Completing the square for He₂H₂⁵⁺ as a rhombus

Nuclei 1,2 (charge 2) are at height z = 0, 0.6 from the z axis, at azimuths 0° and 180°; nucleus 3 (charge 1) is at (0,0,1.2); nucleus 4 (charge 1) is at (0,0,−1.2). They are held fixed. An electron in ℝ³, at distances r₁, …, r₄ from them, has H = −½Δ − 2/r₁ − 2/r₂ − 1/r₃ − 1/r₄ in atomic units. We bound its ground energy E from below by an inequality that holds point by point.

Bounds are rounded outwards (lower ones down, upper ones up). Gaps, and the percentages of them closed, come from the printed numbers.

For any real vector field F, ‖∇ψ + Fψ‖² ≥ 0 shows that E is at least the infimum of W = V + ½div F − ½|F|², V being H's potential. With unit vectors uᵢ pointing away from the nuclei, div uᵢ = 2/rᵢ. So F = 2u₁ + 2u₂ + u₃ + u₄ cancels V exactly, but reaches |F| = 6 far away and proves only E ≥ −18.

The point group D₂h makes the sites within {1,2} and {3,4} equivalent. The distances are
site | to 1 | to 2 | to 3 | to 4
1 | 0 | 1.2 | 1.34 | 1.34
3 | 1.34 | 1.34 | 0 | 2.4

Keep those cusps but let F = Σ fᵢuᵢ weaken with tᵢ = rᵢ/(rᵢ + 1.2). Then V + ½div F = Σ [(fᵢ − Zᵢ)/rᵢ + ½uᵢ·∇fᵢ], Zᵢ being the charges. Tuning the coefficients, and then searching among round ones nearby, gives
f₁ = 2 − 4t₁ − 2.5t₁² + 3.5t₁t₂ + 3t₁(t₃+t₄),
f₃ = 1 − t₃ − 4t₃² + t₃(t₁+t₂) − 1.5t₃t₄,
and the others by symmetry. Far away every t is 1, so Σ fᵢ = 2×5 + 2×(−3.5) = 3 and W = −4.5. At some nearer points, in floating point, with W from the two rounded columns before it:
point | all tᵢ | all fᵢ | V + ½div F | ½F² | W
centroid | 0.33 0.33 0.50 0.50 | 1.78 1.78 −0.54 −0.54 | −5.201 | 0.000 | −5.201
midway 1–3 | 0.36 0.47 0.36 0.60 | 1.87 1.50 0.10 −0.88 | −4.348 | 1.252 | −5.600
1.2 beyond 1, seen from the centroid | 0.50 0.67 0.64 0.64 | 2.47 1.96 −1.17 −1.17 | −1.615 | 3.097 | −4.712
1.2 beyond 3, seen from the centroid | 0.67 0.67 0.50 0.75 | 2.29 2.29 −0.39 −1.55 | −1.746 | 3.105 | −4.851
At a nucleus W stays finite, but can depend on the direction of approach: −5.54 ± 0.43 at 1 and −4.93 ± 0.68 at 3. The lowest value that a search finds is −5.976, at the distances 1.1, 0.44, 1.4, 1.4 from the nuclei. Points prove nothing between them, so interval arithmetic covers space, up to symmetry, with about 30000 boxes, and proves W ≥ −5.98 in all of them and beyond. Hence E ≥ −5.98.

W is concave in the coefficients, so tuning them is a convex problem. The proved floors below come from unrounded coefficients, tuned with a penalty on their size and a margin far away to spare boxes; the last column is the optimum without those, on sample points and uncertified. If ten million boxes give no proof, the penalty is raised, and the table counts only the last try. Gaps are measured from the top of −5.6401 ≤ E ≤ −5.6362, which 19 Sturmian shells give in 2.8 s.
terms in fᵢ | coefficients | E ≥ | gap/(−E) | boxes | time | optimum
tᵢ | 2 | −9 | 60% | 2000 | 0.4 s | −8.96
up to tᵢ² | 4 | −8.08 | 43% | 20000 | 0.2 s | −8.00
up to tᵢ⁴ | 8 | −6.5 | 15% | 40000 | 0.3 s | −6.44
up to tᵢ², tᵢtⱼ | 8 | −5.81 | 3.1% | 400000 | 1.3 s | −5.80
up to tᵢ³, tᵢtⱼ | 10 | −5.75 | 2.0% | 900000 | 2.9 s | −5.75
up to tᵢ⁴, tᵢtⱼ, tᵢ²tⱼ, tᵢtⱼ² | 20 | −5.679 | 0.76% | 7000000 | 15 s | −5.665

From the optimum −8.00, two more powers of tᵢ close 66% of the gap, and the products tᵢtⱼ instead close 93%. Leaving out one product and its symmetric partners lowers the optimum −5.80 to −5.96 for t₁t₂ (1.2 apart), −5.96 for t₁t₃ (1.34 apart) and −5.91 for t₃t₄ (2.4 apart).